Local energies of the spin-½ Heisenberg bond-alternating chain with a field along z

Each cell n ∈ ℤ has spins aₙ and bₙ of length ½ (ħ = 1), and

H = Σₙ [aₙ·bₙ + 0.5 bₙ·aₙ₊₁ − 0.5 (aᶻₙ + bᶻₙ)].

Bound the ground-state energy per cell, e, by Barta's inequality with Jastrow functions.

Bounds are rounded outwards (lower ones down, upper ones and ⟨H⟩ up), but a fraction's decimal after ≈ is rounded to the nearest. Gaps come from the printed bounds.

Turning every aₙ by π about z leaves no positive off-diagonal element. The ground state is then nonnegative, so for any ψ > 0, e is an average of the local energy Hψ/ψ per cell over configurations, and at least its minimum. A pattern lists the sites in the order a₁, b₁, a₂, … and repeats.

For ψ = 1 the local energy is −0.125 on ↑↑, −1.125 on ↑↓, 0.875 on ↓↓, −0.625 on ↑↑↑↓ and −19/24 on ↑↑↑↓↑↓, and a search of all patterns finds nothing lower than −1.125.

For ψ = Πₙ u^(2 aᶻₙbᶻₙ) v^(2 bᶻₙaᶻₙ₊₁), lowering aᶻₙ and raising bᶻₙ multiplies ψ by v^(−2bᶻₙ₋₁ + 2aᶻₙ₊₁); lowering bᶻₙ and raising aᶻₙ₊₁, by u^(−2aᶻₙ + 2bᶻₙ₊₁) (with the values before the move).

pattern | local energy | at u = 4/7, v = 6/7
↑↑ | −0.125 | −0.1250
↑↓ | −0.375 − 0.5v² − 0.25u² | −0.8240
↓↓ | 0.875 | 0.8750
↑↑↑↓ | −0.625 | −0.6250
↑↑↓↓ | 0.125 − 0.25u⁻² | −0.6406
↑↓↓↑ | −0.125 − 0.5v⁻² | −0.8056
↑↓↑↓↓↑ | −13/24 − (1/6)v⁻² − (1/12)u² | −0.7957

Each piece of the local energy depends on at most four consecutive spins, so a configuration is a path through overlapping words, and the lowest is a cycle. The table shows a few, including the lowest from a search of them all, the pattern ↑↓, so e ≥ −323/392 ≈ −0.8240.

A matrix-product state of bond dimension 32 gives e ≤ −0.7769. Each row below optimizes one factor for every product of z components of its type, but for the conserved total, whose factor affects only ⟨H⟩ and is tuned for that. Distances count places in the order above. The factors printed above were simplified, so a row of the same type can do better. A gap is the distance to −0.7769 as a fraction of |e| ≈ 0.7769.

products | factors | e ≥ | gap | some lowest patterns | ⟨H⟩ in ψ | time without ⟨H⟩
one site | 1 | −1.125 | 45% | ↑↓, ↓↑ | −0.458 | 0.01 s
pairs, distance ≤ 1 | 3 | −0.809 | 4.1% | ↑↓, ↓↑, ↑↑↓↓ | −0.678 | 0.01 s
pairs, distance ≤ 2 | 5 | −0.809 | 4.1% | ↑↓, ↓↑, ↑↑↓↓ | −0.669 | 0.01 s
pairs, distance ≤ 3 | 7 | −0.789 | 1.6% | ↑↓, ↓↑, ↑↑↑↑↓↓ | −0.724 | 0.04 s
pairs, distance ≤ 4 | 9 | −0.789 | 1.6% | ↑↓, ↓↑, ↑↑↑↑↓↓ | −0.726 | 0.04 s
pairs, distance ≤ 5 | 11 | −0.7853 | 1.1% | ↑↓, ↓↑, ↑↑↑↑↓↓↓↓ | −0.735 | 0.2 s
pairs, distance ≤ 6 | 13 | −0.7852 | 1.1% | ↑↓, ↓↑, ↑↑↑↑↓↓↓↓ | not computed | 0.7 s
degree ≤ 4, distance ≤ 2 | 7 | −0.809 | 4.1% | ↑↓, ↓↑, ↑↑↓↓ | −0.592 | 0.04 s
degree ≤ 4, distance ≤ 3 | 15 | −0.7826 | 0.73% | ↑↓, ↓↑, ↑↑↑↓ | −0.697 | 0.2 s

So local energies and that state give −0.7826 ≤ e ≤ −0.7769. The lower bound comes from the optimized factors of the row “degree ≤ 4, distance ≤ 3”, by a separate certificate that is not printed. For comparison, locally translation-invariant density matrices on eight spins give e ≥ −0.7780 (0.3 s), a gap of 0.0011, which is 5.2 times narrower than the 0.0057 of local energies. Altogether, with those density matrices, −0.7780 ≤ e ≤ −0.7769.